The transverse-field Ising model on a triangulated polyhedron with 10 vertices, at Γ = 2

With Pauli matrices on 10 sites, H = C − Γ Σ Xᵢ and C = Σ J ZᵢZⱼ over 24 bonds:
J = −1 on the path 1–2–…–10, 1–6, 1–8, 2–5, 2–6, 2–8, 2–10, 3–5, 3–10, 4–9, 4–10, 5–9, 6–8, 6–9, 7–9, 8–10
Bound the lowest energy E₀.

Bounds are rounded outwards (lower ones down, upper ones up), and the values g(b) are rounded down before they are summed. Errors come from the printed bounds.

C is least, −24, in 2 configurations, such as all up. So −24 − 10×2 = −44 ≤ E₀ ≤ −24. Give each site half of its bonds' energy, of size at most ½Σ|J|. Xᵢ anticommutes with that, so E₀ ≥ −2×√(2² + 1.5²) − 2×√(2² + 2²) − 2×√(2² + 2.5²) − 4×√(2² + 3²) ≥ −31.483.

No off-diagonal element is positive, so E₀ ≥ min Hψ/ψ over configurations, for any ψ > 0 (Barta). Take ψ = r^(C/2) with r = 0.771. If flipping site i raises C by 2bᵢ, then Hψ/ψ = Σ g(bᵢ) with g(b) = −b/2 − 2×0.771ᵇ, which is at least −3.421 at b = 6, −3.045 at 5, −2.707 at 4, −2.417 at 3, −2.189 at 2, −2.042 at 1, −2 at 0, −2.095 at −1, −2.365 at −2, −2.864 at −3, −3.66 at −4, −4.842 at −5, −6.522 at −6. The worst configuration at each value of C:
C | configurations | down spins of the worst | Hψ/ψ
−24 | 2 | {} | 4g(6) + 2g(5) + 2g(4) + 2g(3) ≥ −30.022
−18 | 4 | {1} | g(6) + 2g(5) + 5g(4) + g(3) + g(−3) ≥ −28.327
−16 | 4 | {3} | 3g(6) + g(4) + 4g(3) + g(2) + g(−4) ≥ −28.487
−14 | 4 | {5} | g(6) + g(5) + 3g(4) + 2g(3) + 2g(2) + g(−5) ≥ −28.641
−12 | 12 | {6} | g(5) + 5g(4) + g(3) + 2g(1) + g(−6) ≥ −29.603
−10 | 32 | {1,3} | g(6) + 2g(4) + 3g(3) + 2g(2) + g(−3) + g(−4) ≥ −26.988
−8 | 24 | {1,5} | g(5) + 2g(4) + g(3) + 4g(2) + g(−3) + g(−5) ≥ −27.338
−6 | 56 | {2,7} | 2g(4) + 2g(3) + 3g(2) + g(1) + g(−3) + g(−6) ≥ −28.243
−4 | 120 | {2,4} | 3g(4) + g(3) + 3g(1) + g(0) + g(−4) + g(−6) ≥ −28.846
−2 | 116 | {5,8} | g(3) + 5g(2) + 2g(1) + g(−5) + g(−6) ≥ −28.81
0 | 156 | {2,9} | 4g(2) + 4g(1) + 2g(−6) ≥ −29.968
2 | 196 | {2,4,7} | 3g(2) + 3g(1) + g(0) + g(−3) + g(−4) + g(−6) ≥ −27.739
4 | 156 | {2,3,9} | 2g(2) + 2g(1) + g(0) + 2g(−1) + g(−2) + g(−4) + g(−6) ≥ −27.199
6 | 104 | {1,2,3,9} | g(1) + 3g(0) + 3g(−1) + 2g(−2) + g(−6) ≥ −25.579
8 | 38 | {2,3,4,6,8,9} | 6g(0) + 2g(−3) + 2g(−5) ≥ −27.412
So Barta's bound is E₀ ≥ −30.022.

The eigenvector certifies −28.45093 ≤ E₀ ≤ −28.45092. It has mean X ≈ 0.45, and weight ≈ 0.58 on the 2 minima of C. Optimized Barta and Rayleigh bounds, with sizes counted after symmetry, and errors from that upper end relative to the 4.45092 that it gains below −24:
  log ψ ∝ C (1 parameter): −30.007 (35%) and −28.039 (9.3%)
  a weight per bond (9 parameters): −29.527 (24%) and −28.049 (9.0%)
  + ZᵢZⱼ at distance 2 (18 parameters): −29.031 (13%) and −28.297 (3.5%)
  + all ZᵢZⱼ (19 parameters): −28.973 (12%) and −28.302 (3.3%)
  + any function of each bᵢ (33 parameters, 0.1 s): −28.508 (1.3%) and −28.4452 (0.13%)
Minimizing ⟨H⟩ subject only to ⟨O†O⟩ ≥ 0 needs no enumeration. It gives −28.934 (11%; 62 moments) with O spanned by 1 and single Paulis, −28.934 (11%; 166 moments) with bond ZZ too and −28.490 (0.88%; 1184 moments, 2 s) with all bond strings.

The two simple lower bounds at other fields, each retuned:
Γ | anticommutation ≥ | r | Barta ≥ | E₀ ≤
0.25 | −24.14 | 0.53 | −24.16 | −24.06
1 | −26.12 | 0.675 | −25.69 | −25.11
3 | −38.71 | 0.83 | −36.58 | −34.23
10 | −103.00 | 0.9481 | −101.58 | −100.68